Temple and Lehmann bounds for a sum of two powers in the s wave

In the continuum in three dimensions, H = −∇² + V(r) (ħ = 1, mass ½), with V(r) = r^(5/2) + 15r. Bound the lowest level E with ℓ = 0, using N-term polynomials in r times r e^(−2.5r) or in r² times r e^(−1.75r²) as reduced radial functions. Errors are relative to the kinetic energy.

Bounds are rounded outwards (lower ones down, upper ones up), and Temple's parameter ρ is rounded down. Errors and the gap come from the printed numbers.

Temple's bound, E ≥ ⟨H⟩ − σ²/(ρ − ⟨H⟩) with σ² = ⟨H²⟩ − ⟨H⟩², follows from (H − E)(H − ρ) ≥ 0. It needs a ρ above ⟨H⟩ and no higher than the rest of this sector's spectrum. Interval arithmetic shows V ≥ 45.477 − 0.0171/sinh²(0.6r) − 41.9004 sech²(0.6r). That Pöschl–Teller potential, a constant plus α²s(s − 1)/sinh²(αr) − α²b(b + 1) sech²(αr) with α = 0.6, s = 0.95 and b = 10.3, adds −α²(b − s − 2n)² to that constant for n nodes. It therefore has its second level at 45.477 − (0.6·7.35)² ≈ 26.03, so take ρ = 26. For reference, node counting gives 14.641072 < E < 14.641073, with a kinetic energy near 5.08. The tables give the N-term Ritz upper bound, that state's variance and Temple bound, and Lehmann's lower bound. Brackets give errors from the middle of the node count's interval.

For u = r e^(−2.5r), Hu/u = 5/r − 6.25 + 15r + r^(5/2). ⟨1/r⟩ = 5/2 = 2.5, ⟨r⟩ = 3/5 = 0.6 and ⟨r^(5/2)⟩ = 189√5 √π/1600 ≈ 0.468168, so ⟨H⟩ ≈ 15.7182. The square is 25/r² − 62.5/r + 189.0625 − 187.5r + 10r^(3/2) + 225r² − 12.5r^(5/2) + 30r^(7/2) + r⁵, so ⟨H²⟩ ≈ 312.50 − 156.25 + 189.06 − 112.50 + 5.20 + 108.00 − 5.85 + 15.45 + 0.81 ≈ 356.42 and σ² ≈ 109.36. Temple subtracts 109.36/10.282 ≈ 10.636.
With u normalized and ru added, the matrices of 1, H and H² are S ≈ [[1, 0.6], [0.6, 0.48]], H ≈ [[15.7182, 8.96498], [8.96498, 8.86948]] and G ≈ [[356.418, 104.857], [104.857, 198.858]]. From the unrounded entries, Ritz's equation is λ² − 47.1352λ + 492.009 ≈ 0. Lehmann's bound, the best Temple bound in the span, is the root below ρ of det(G − ρH − λ(H − ρS)), here λ² − 171.947λ + 2142.49 ≈ 0.
N | Ritz | its σ² | its Temple bound | Lehmann
1 | 15.7182 (21%) | 109.36 | 5.08 (188%) | 5.08 (188%)
2 | 15.604 (19%) | 69.3 | 8.93 (112%) | 13.52 (22%)
3 | 14.801 (3.1%) | 5.51 | 14.30 (6.7%) | 14.49 (3.0%)
4 | 14.673 (0.63%) | 8.35 | 13.93 (14%) | 14.51 (2.6%)
6 | 14.6504 (0.18%) | 1.15 | 14.549 (1.8%) | 14.628 (0.26%)
8 | 14.64172 (0.013%) | 0.346 | 14.611 (0.59%) | 14.6364 (0.092%)
At N = 8 (80 ms), the Ritz state's innermost 1% of probability carries 86% of σ², and its outermost 1% carries 3%.

For u = r e^(−1.75r²), Hu/u = 10.5 + 15r − 12.25r² + r^(5/2). ⟨r⟩ = 2√14/(7√π) ≈ 0.603144035, ⟨r²⟩ = 3/7 ≈ 0.428571429 and ⟨r^(5/2)⟩ ≈ 0.379099413, so ⟨H⟩ ≈ 14.6762599. The square is 110.25 + 315r − 32.25r² + 21r^(5/2) − 367.5r³ + 30r^(7/2) + 150.0625r⁴ − 24.5r^(9/2) + r⁵, so ⟨H²⟩ ≈ 110.2500000 + 189.9903711 − 13.8214286 + 7.9610877 − 126.6602474 + 9.6354245 + 45.9375000 − 7.2976637 + 0.2954175 ≈ 216.290461 and σ² ≈ 0.89786. Temple subtracts 0.89786/11.324 ≈ 0.07929.
Adding r²u gives S ≈ [[1, 0.428571], [0.428571, 0.306122]], H ≈ [[14.6763, 6.21767], [6.21767, 5.92897]] and G ≈ [[216.29, 90.0259], [90.0259, 126.758]]. From the unrounded entries, Ritz's equation is λ² − 41.58691λ + 394.9052 ≈ 0. Lehmann's is λ² − 47.17924λ + 475.6554 ≈ 0.
N | Ritz | its σ² | its Temple bound | Lehmann
1 | 14.6763 (0.69%) | 0.898 | 14.596 (0.89%) | 14.596 (0.89%)
2 | 14.673 (0.63%) | 0.888 | 14.594 (0.93%) | 14.599 (0.83%)
3 | 14.6442 (0.062%) | 0.171 | 14.629 (0.24%) | 14.6312 (0.19%)
4 | 14.6428 (0.034%) | 0.113 | 14.6328 (0.16%) | 14.6331 (0.16%)
6 | 14.64143 (0.0070%) | 0.0370 | 14.6381 (0.059%) | 14.6382 (0.057%)
8 | 14.64120 (0.0025%) | 0.0172 | 14.6396 (0.029%) | 14.6397 (0.027%)
At N = 8 (0.1 s), the Ritz state's innermost 1% of probability carries 40% of σ², and its outermost 1% carries 8%.

With ρ = 26, the tables give at best 14.6397 ≤ E ≤ 14.64120, a gap of 0.030%.